Ground state of 12 particles with the logarithmic repulsion −ln r in a 2D Mexican-hat trap

12 identical classical particles move in 2 dimensions, each with the energy U = ρ⁴/4 − ρ² at distance ρ from the centre. Each of the 66 pairs adds v = −ln r, with r the straight-line distance. Enclose the lowest energy E₀ over all configurations.

Bounds are rounded outwards (lower ones down, upper ones up). Gaps come from the printed bounds.

The tangent in r² at r = 2.78 gives v ≥ −0.52246 − 0.064697r² (rounded outwards). As Σ_pairs r² ≤ 12 Σρ², each particle is left with U − 0.776364ρ² ≥ −3.1555, and E₀ ≥ −72.4. A regular 12-gon at ρ = 1.88 has the distances 0.973, 1.88, 2.659, 3.256, 3.632, 3.76. Unrounded, they give v = 0.0272072, −0.631272, −0.977845, −1.18058, −1.28975, −1.32442, with U = −0.4114042, so E₀ ≤ −61.5102.

The best of 600 numerical descents (12 mirror lines), with its particles grouped by ρ, and with distances and energies from the unrounded positions:
particles | ρ | azimuths φ (°) | nearest r | ΣU | Σv within
12 | 1.884 | 0 30 60 90 120 150 180 210 240 270 300 330 | 0.975 | −4.79706 | −56.71415
The total, verified and rounded up, gives E₀ ≤ −61.5112.

Let K(x, x′) = Σ_m K_m(ρ, ρ′) cos m(φ − φ′). If each K_m is a positive semidefinite form in a few functions of ρ, then Σ_ij K, with i = j included, is a sum of squares. Subtracting it and sharing the one-body terms among the pairs gives E₀ ≥ 66 min [v − 2K(x, x′) + W(x) + W(x′)] with W = [U − K(x, x)]/11. With functions adapted to the trial configuration above, a semidefinite program picks K at sampled positions, and the minimum is then bounded rigorously on small cells, and far out by the growth of U. Its dual, the relaxed optimum, is a pair distribution that no configuration need have. The table gives its (uncertified) particle count and mean ρ. Gaps are relative to 12a|v′(a)| = 12.0, with a = 0.975 the median nearest distance.
functions for m = 0, 1, … | relaxed optimum | lower bound | gap | seconds
3 1 1 1 | 12 at 1.89 | −64.20 | 22% | 3.7
3 2 1 1 1 1 | 12 at 1.89 | −62.227 | 6.0% | 5.0
5 3 3 2 2 1 1 1 | 12 at 1.88 | −61.669 | 1.3% | 7.8
6 5 4 4 3 3 2 2 2 1 1 1 | 12 at 1.89 | −61.5148 | 0.030% | 11

A harmonic costs nothing on a thin ring where its own sum vanishes. On the trial's largest row, the unrounded angles give Σ_ij cos m(φ − φ′) = 0 for m = 1 to 11. Most of the best kernel's gap of 0.0036 is lost in passing from sampled positions to whole cells.

In all, −61.5148 ≤ E₀ ≤ −61.5112, a gap of 0.030% against the tangent's 91%.